A sum of squares for two coupled anharmonic coordinates

(a) A particle in two dimensions has H = −∇² + V with V = y⁴/4 + 9x² − xy + y²/2 (ħ²/2m = 1). E₀ is its lowest energy. Enclose E₀ between a sum of squares and a Gaussian.
(b) As in (a), with V = y⁴/4 + 9x² − xy + y².
(c) As in (a), with V = y⁴/4 + 9x² − xy + 2y².

Bounds are rounded outwards (lower ones down, upper ones up). Gaps and percentages come from the rounded numbers as printed.

(a) For any real vector field W, H = ΣAᵢ†Aᵢ + U with Aᵢ = ∂ᵢ + Wᵢ and U = V + div W − |W|². So E₀ ≥ min U.

W = (x, y) has div W = 2 and |W|² = x² + y², so
  U = y⁴/4 + 8x² − xy − y²/2 + 2
    = (1/4)(y² − 7/5)² + 8(x − y/16)² + 27y²/160 + 151/100
and E₀ ≥ 151/100 = 1.51.

W = (11x/4, 3y/4) has div W = 7/2 and |W|² = 121x²/16 + 9y²/16, so
  U = y⁴/4 + 23x²/16 − xy − y²/16 + 7/2
    = (1/4)(y² − 5/8)² + (23/16)(x − 8y/23)² + 7y²/92 + 871/256
and E₀ ≥ 871/256 > 3.402.

Upper bound. Let ψ² be Gaussian with covariance C = [[α, κ], [κ, β]] and mean 0, so that its kinetic energy is tr C⁻¹/4. Here ⟨V⟩ = 3β²/4 + 9α − κ + β/2. With α = 1/6, β = 1/2 and κ = 0, E₀ ≤ (3/2 + 1/2) + (3/16 + 3/2 + 1/4) = 63/16 < 3.938.

So 3.402 ≤ E₀ ≤ 3.938, a gap of 14% of the zero-point energy. Numerically (uncertified) E₀ ≈ 3.9166. On the same scale the lower bounds 1.510 and 3.402 miss it by 61% and 13%, and the upper by 0.55%.

(b) W = (x, y) has div W = 2 and |W|² = x² + y², so
  U = y⁴/4 + 8x² − xy + 2
    = (1/4)(y² − 2/3)² + 8(x − y/16)² + 29y²/96 + 17/9
and E₀ ≥ 17/9 > 1.888.

W = (14x/5, y) has div W = 19/5 and |W|² = 196x²/25 + y², so
  U = y⁴/4 + 29x²/25 − xy + 19/5
    = (1/4)(y² − 1/2)² + (29/25)(x − 25y/58)² + y²/29 + 299/80
and E₀ ≥ 299/80 > 3.737.

Upper bound. Here ⟨V⟩ = 3β²/4 + 9α − κ + β. With α = 3/20, β = 2/5 and κ = 3/200, E₀ ≤ (4000/2391 + 500/797) + (3/25 + 27/20 − 3/200 + 2/5) < 4.156.

So 3.737 ≤ E₀ ≤ 4.156, a gap of 10% of the zero-point energy. Numerically (uncertified) E₀ ≈ 4.1340. On the same scale the lower bounds 1.888 and 3.737 miss it by 54% and 9.6%, and the upper by 0.53%.

(c) W = (3x/2, 3y/2) has div W = 3 and |W|² = 9x²/4 + 9y²/4, so
  U = y⁴/4 + 27x²/4 − xy − y²/4 + 3
    = (1/4)(y² − 9/10)² + (27/4)(x − 2y/27)² + 22y²/135 + 1119/400
and E₀ ≥ 1119/400 > 2.79.

W = (23x/8, 11y/8) has div W = 17/4 and |W|² = 529x²/64 + 121y²/64, so
  U = y⁴/4 + 47x²/64 − xy + 7y²/64 + 17/4
    = (1/4)(y² − 17/32)² + (47/64)(x − 32y/47)² + 13y²/376 + 17119/4096
and E₀ ≥ 17119/4096 > 4.17.

Upper bound. Here ⟨V⟩ = 3β²/4 + 9α − κ + 2β. With α = 1/6, β = 1/3 and κ = 0, E₀ ≤ (3/2 + 3/4) + (1/12 + 3/2 + 2/3) = 9/2 = 4.5.

So 4.17 ≤ E₀ ≤ 4.50, a gap of 7.3% of the zero-point energy. Numerically (uncertified) E₀ ≈ 4.491. On the same scale the lower bounds 2.79 and 4.17 miss it by 38% and 7.1%, and the upper by 0.20%.